Rydberg blockade on a 30-site patch of the honeycomb lattice, at detuning Δ = 4

30 atoms sit on a triangular grid of spacing 1 (dots are empty):
   .   .   .   .   .   .   1   .   .   .
 .   .   .   .   .   2   3   .   .   .
   .   4   .   5   6   .   7   8   .   9
 .   .  10  11   .  12  13   .  14  15
  16  17   .  18  19   .  20  21   .   .
22   .  23  24   .  25  26   .  27   .
   .   .   .  28  29   .   .   .   .   .
 .   .   .  30   .   .   .   .   .   .
A radius of 1.9 blockades 91 pairs. No such pair may be doubly excited. In units of half the Rabi frequency, H = −Σ σˣᵢ − Δk on the allowed configurations, where k counts excited atoms and Δ = 4. Bound the lowest energy E₀.

Bounds, including those on Hψ/ψ, ⟨k⟩ and the cliques' levels, are rounded outwards (lower ones down, upper ones up). Widths come from the printed bounds.

Keeping the blockade only inside the cliques {1}, {2,5,6,12}, {3,7,8,13}, {4,10,11,17}, {9,15}, {14,20,21,27}, {16,22}, {18,23,24,28}, {19,25,26,29}, {30} enlarges the space, which can only lower the energy. Each clique is then a superatom whose drive grows as √size, with lowest level −(4 + √(16 + 4×4))/2 > −4.829, −(4 + √(16 + 4×2))/2 > −4.45 and −(4 + √(16 + 4×1))/2 > −4.237, so E₀ ≥ −6×4.829 − 2×4.45 − 2×4.237 = −46.348.

Off-diagonal elements are ≤ 0, so E₀ ≥ min Hψ/ψ for any ψ > 0 (Barta). The N(k) configurations with k excitations leave at most F(k) atoms free to be excited. Take ψ = 1.54ᵏ. Then Hψ/ψ (last column) is lowest for an excited set that leaves the most free:
k | N | such a set | its free atoms | F | −k/1.54 − 4k − 1.54F ≥
0 | 1 | {} | {1…30} | 30 | −46.2
1 | 30 | {9} | {1…8,10,11,12,13,16…30} | 27 | −46.23
2 | 344 | {4,22} | {1,2,3,5…9,12,13,14,15,18,19,20,21,23…30} | 24 | −46.26
3 | 1956 | {4,9,22} | {1,2,3,5,6,7,8,12,13,18,19,20,21,23…30} | 21 | −46.29
4 | 6028 | {1,8,9,27} | {4,5,6,10,11,12,16,17,18,19,22…26,28,29,30} | 18 | −46.32
5 | 10,402 | {1,8,9,22,27} | {4,5,6,10,11,12,18,19,23,24,25,26,28,29,30} | 15 | −46.35
6 | 10,133 | {1,4,8,9,22,27} | {5,6,12,18,19,23,24,25,26,28,29,30} | 12 | −46.38
7 | 5506 | {1,4,5,8,9,22,27} | {19,23,24,25,26,28,29,30} | 8 | −44.87
8 | 1604 | {1,4,8,9,22,23,27,30} | {5,6,12,19,25,26} | 6 | −46.44
9 | 226 | {1,4,5,8,9,22,23,27,30} | {19,25,26} | 3 | −46.47
10 | 12 | {1,4,5,8,9,19,20,22,23,30} | {} | 0 | −46.5
So this ψ gives E₀ ≥ −46.50. From above, ψ = 7ᵏ weights the rows by N×49ᵏ, mostly k = 8 (3.9%), k = 9 (26.6%) and k = 10 (69.2%). The unrounded weights give ⟨k⟩ ≥ 9.648, so E₀ ≤ −(4 + 2/7)⟨k⟩ ≤ −41.34.

Now let ψ be any function of k. Barta gives E₀ ≥ −46.33 if every ratio r(k) = ψ(k+1)/ψ(k) has F(k)r(k) ≤ 46.33 − 4k − k/r(k−1). Rounding each down:
  r(0) = 46.33/30 → 1.544
  r(1) = (46.33 − 4 − 1/1.544)/27 → 1.543
  r(2) = (46.33 − 8 − 2/1.543)/24 → 1.543
  r(3) = (46.33 − 12 − 3/1.543)/21 → 1.542
  r(4) = (46.33 − 16 − 4/1.542)/18 → 1.54
  r(5) = (46.33 − 20 − 5/1.54)/15 → 1.538
  r(6) = (46.33 − 24 − 6/1.538)/12 → 1.535
  r(7) = (46.33 − 28 − 7/1.535)/8 → 1.721
  r(8) = (46.33 − 32 − 8/1.721)/6 → 1.613
  r(9) = (46.33 − 36 − 9/1.613)/3 → 1.583
and finally 46.33 − 40 − 10/1.583 ≈ 0.013 ≥ 0. This is a tridiagonal eigenproblem with squared off-diagonals (k+1)F(k) = 30, 54, 72, 84, 90, 90, 84, 64, 54, 30. Rayleigh's upper bound replaces F(k) by its mean (k+1)N(k+1)/N(k), giving 30, 2²×344/30 ≈ 45.9, 3²×1956/344 ≈ 51.2, 4²×6028/1956 ≈ 49.3, 5²×10402/6028 ≈ 43.1, 6²×10133/10402 ≈ 35.1, 7²×5506/10133 ≈ 26.6, 8²×1604/5506 ≈ 18.6, 9²×226/1604 ≈ 11.4, 10²×12/226 ≈ 5.31.

Or each excited atom brings its own factor:
atoms | neighbours | factor | true occupation ≈
9, 22 | 9: {14,15} | 2.61 | 0.94
1, 30 | 1: {2,3,7} | 3.4 | 0.95
4, 27 | 4: {10,11,17} | 2.7 | 0.93
15, 16 | 15: {8,9,14,21} | 1.61 | 0.004
2, 29 | 2: {1,3,5,6,7,12} | 0.22 | 0.0003
3, 28 | 3: {1,2,6,7,8,13} | 0.33 | 0.0001
5, 26 | 5: {2,6,10,11,12,18} | 1.98 | 0.52
8, 23 | 8: {3,7,13,14,15,21} | 2.58 | 0.91
6, 25 | 6: {2,3,5,11,12,13,19} | 1.53 | 0.26
10, 21 | 10: {4,5,11,16,17,18,23} | 0.43 | 0.0001
14, 17 | 14: {7,8,9,15,20,21,27} | 0.2 | <0.0001
7, 24 | 7: {1,2,3,8,12,13,14,20} | 0.35 | 0.0002
11, 20 | 11: {4,5,6,10,17,18,19,24} | 1.39 | 0.01
12, 19 | 12: {2,5,6,7,13,18,19,20,25} | 1.3 | 0.12
13, 18 | 13: {3,6,7,8,12,19,20,21,26} | 1.62 | 0.03
Of the 36,242 configurations, none is worse than the first of these three:
  {1,6,8,9,17,18,20,29} excited, none free: −32 − 1/3.4 − 1/1.53 − 1/2.58 − 1/2.61 − 1/0.2 − 1/1.62 − 1/1.39 − 1/0.22 ≥ −44.601
  {1,4,6,8,9,16,18,20,29} excited, none free: −36 − 1/3.4 − 1/2.7 − 1/1.53 − 1/2.58 − 1/2.61 − 1/1.61 − 1/1.62 − 1/1.39 − 1/0.22 ≥ −44.593
  {2,8,9,10,19,20,22,28} excited, none free: −32 − 1/0.22 − 1/2.58 − 2/2.61 − 1/0.43 − 1/1.3 − 1/1.39 − 1/0.33 ≥ −44.544
So E₀ ≥ −44.601, against −46.50 with one factor.

Barta's and Rayleigh's bounds, each optimized separately, with parameters counted after symmetry and widths relative to the 3.0228 that driving provably gains below −40:
  ψ(k), from the two tridiagonal eigenvalues (10 parameters): [−46.3246, −41.3636], 164%
  a factor per excited atom (15 parameters, 0.3 s): [−44.4952, −42.9542], 51%
  × a function of k (24 parameters, 0.3 s): [−44.1270, −42.9546], 39%
  × a factor per free atom (36 parameters, 2 s): [−43.2290, −43.0124], 7.2%
  × pair factors at distance 2 in the blockade graph (103 parameters, 59 s): [−43.1413, −43.0151], 4.2%
  eigenvector (all 36,242 configurations, 0.2 s): [−43.0229, −43.0228]

Eigenvectors also give E₀ ≥ −40.6972 at Δ = 3.75 and −45.3659 at 4.25. By concavity in Δ, the ground state's ⟨k⟩ lies between 4(43.0228 − 40.6972) = 9.3024 and 4(45.3659 − 43.0228) = 9.3724. So a measurement finds one of the 12 maximum independent sets with probability ≥ ⟨k⟩ − 9 ≥ 0.3024 (numerically 0.51).